Moment hierarchy for the transverse-field Ising antiferromagnet on the martini lattice with centred nonagons, J = (1, 1, 1, 1), h = 1.2

Spins 1/2 with Pauli matrices X, Y, Z sit on the infinite martini lattice with centred nonagons. Its 2D cell has five sites (A, B, C1 to C3), and C1(−1,1) is C1 shifted by (−1,1) cells. Each cell's 15 bonds form four symmetry classes:
class 1, J₁ = 1: C1–C2, C1–C3, C2–C3 (making triangles)
class 2, J₂ = 1: B–C1(−1,1), B–C2(−1,0), B–C3 (making three-arm stars)
class 3, J₃ = 1: A–C1, A–C1(−1,0), A–C2(−1,0), A–C2(0,−1), A–C3, A–C3(0,−1) (spokes, making a connected net)
class 4, J₄ = 1: A–B, A–B(0,−1), A–B(1,−1) (spokes, making a connected net)
H = Σ J ZᵢZⱼ − h Σ Xᵢ counts each bond once, with h = 1.2. Bound the ground-state energy per site, e.

Bounds and proved ranges are rounded outwards (lower ends down, upper ends up). Gaps and percentages come from the printed numbers.

Let z₁, z₂, z₃, z₄ be the means of ⟨ZZ⟩ over each class and x(A), x(B), x(C) those of ⟨X⟩ over each letter's sites. Then e = 0.6 z₁ + 0.6 z₂ + 1.2 z₃ + 0.6 z₄ − 0.24 x(A) − 0.24 x(B) − 0.72 x(C). A site's X term anticommutes with its half of its bonds, of norm 4.5 at an A site, 3 at a B site and 2.5 at a C site. Their squares add, so e ≥ −(1/5)√(1.2² + 4.5²) − (1/5)√(1.2² + 3²) − (3/5)√(1.2² + 2.5²) ≥ −3.2416.

Any state bounds e from above. These repeat a unit along the given cell vectors, perhaps with commuting or disjoint gates on top, so that interval arithmetic can evaluate them on the infinite lattice.
optimized unit | repeated by | e ≤
five unentangled spins | (1,0) (0,1) | −1.5097
five spins with 15 commuting gates exp(−iθSᶻSᶻ), one a bond, in local axes | (1,0) (0,1) | −1.6012
one 15-site cluster | (1,1) (1,−2) | −1.5981
one 16-site and one 4-site cluster joined by four 4-site gates | (2,0) (0,2) | −1.6131

The matrix ⟨P†Q⟩ over any list of operators is positive semidefinite in every state. A ground state averaged over symmetries keeps its energy, so entries can be equated under translations and 6 point operations, and many vanish or coincide by spin symmetries and time reversal. Optimizing over the remaining entries, or moments, is a semidefinite program, whose dual certificate is verified in interval arithmetic. Lists are centred on A, B and C1, with 1 included, and reach is the sum of an operator's sites' distances from the centre, in bonds. For example, with A, C1, B, C3 as sites 0 to 3, the matrix's real part includes
P \ Q | Z₀ | Z₁ | Z₂ | Z₃ | iY₀
Z₀ | 1 | z₃ | z₄ | z₃ | x(A)
Z₁ | z₃ | 1 | ⟨Z₁Z₂⟩ | z₁ | 0
Z₂ | z₄ | ⟨Z₁Z₂⟩ | 1 | z₂ | 0
Z₃ | z₃ | z₁ | z₂ | 1 | 0
iY₀ | x(A) | 0 | 0 | 0 | 1

rung | operators added (how many at each centre) | moments | e ≥ | relative gap to −1.6131 | seconds
1 | X, Y, Z to reach 1 (30+21+18); H's own bond strings to reach 1 (9+6+5) | 66 | −1.7844 | 11% | <0.1
2 | X, Y, Z to reach 2 (66+75+60); H's own bond strings to reach 2 (18+12+10) | 238 | −1.7237 | 6.9% | 0.1
3 | other Pauli strings on bonds to reach 2 (144+96+80) | 1171 | −1.6579 | 2.8% | 1
4 | X, Y, Z to reach 3 (147+129+123); H's own bond strings to reach 4 (51+54+43); other Pauli strings on bonds to reach 3 (312+288+232) | 4387 | −1.6434 | 1.9% | 30

Starting from rung 3's −1.6579, each group of operators is either dropped or extended by one shell, and the extensions' gains were used to choose rung 4:
operators | e ≥ if dropped | next reach (how many) | moments | e ≥ if extended
X, Y, Z | −1.7016 | 3 (147+129+123) | 1792 | −1.6519
H's own bond strings | −1.6934 | 3 (39+36+29) | 1470 | −1.6571
other Pauli strings on bonds | −1.7237 | 3 (312+288+232) | 3103 | −1.6474
Dropping other Pauli strings on bonds costs most, 0.0658 or 147% of that rung's gap. Of the extensions that were run, that of other Pauli strings on bonds gains most, 0.0105 or 23% of that rung's gap.

Rung 4 raises the −3.2416 found by hand to −1.6434, with a separate certificate that isn't printed. So −1.6434 ≤ e ≤ −1.6131, which is 0.1034 to 0.1337 below the unentangled state's −1.5097. Diagonalizing 15 sites with periods (1,1) (1,−2) gives an uncertified −1.6312. Minimizing and maximizing a mean under rung 3 and e ≤ −1.6131 bounds it too.
symmetry-averaged mean | rung 4, uncertified | best trial state | proved range
z₁ | −0.185 | −0.124 | −0.322 to 0.053
z₂ | −0.091 | 0.077 | −0.542 to 0.244
z₃ | −0.275 | −0.273 | not run
z₄ | −0.473 | −0.648 | not run
x(A) | 0.513 | 0.370 | not run
x(B) | 0.675 | 0.637 | not run
x(C) | 0.805 | 0.870 | 0.581 to 0.940
ZZ on A–C2 (2 steps) | −0.056 | not run | −0.391 to 0.447
ZZ on A–C1(−1,1) (2 steps) | −0.161 | not run | −0.451 to 0.320
ZZ on A–B(1,0) (3 steps) | −0.508 | not run | −0.879 to 0.004
ZZ on A–C1(1,−1) (3 steps) | −0.173 | not run | not run
ZZ on A–A(1,1) (4 steps) | 0.568 | not run | not run

At other values of h, rung 3 and a state with commuting gates, its repeating unit and angles chosen afresh for each row, give these bounds, beside some of the rung's uncertified means:
h | e ≥ | e ≤ | relative gap | x(A) | x(B) | x(C) | ZZ on A–C2
0.45 | −1.1773 | −1.1234 | 4.8% | 0.46 | 0.56 | 0.55 | 0.03
0.7 | −1.3219 | −1.2580 | 5.1% | 0.47 | 0.60 | 0.67 | 0.01
0.95 | −1.4833 | −1.4233 | 4.2% | 0.51 | 0.64 | 0.74 | −0.01
1.45 | −1.8446 | −1.7900 | 3.1% | 0.61 | 0.73 | 0.84 | −0.02
1.7 | −2.0427 | −1.9895 | 2.7% | 0.68 | 0.78 | 0.87 | −0.01
2.2 | −2.4686 | −2.4228 | 1.9% | 0.81 | 0.87 | 0.92 | 0.02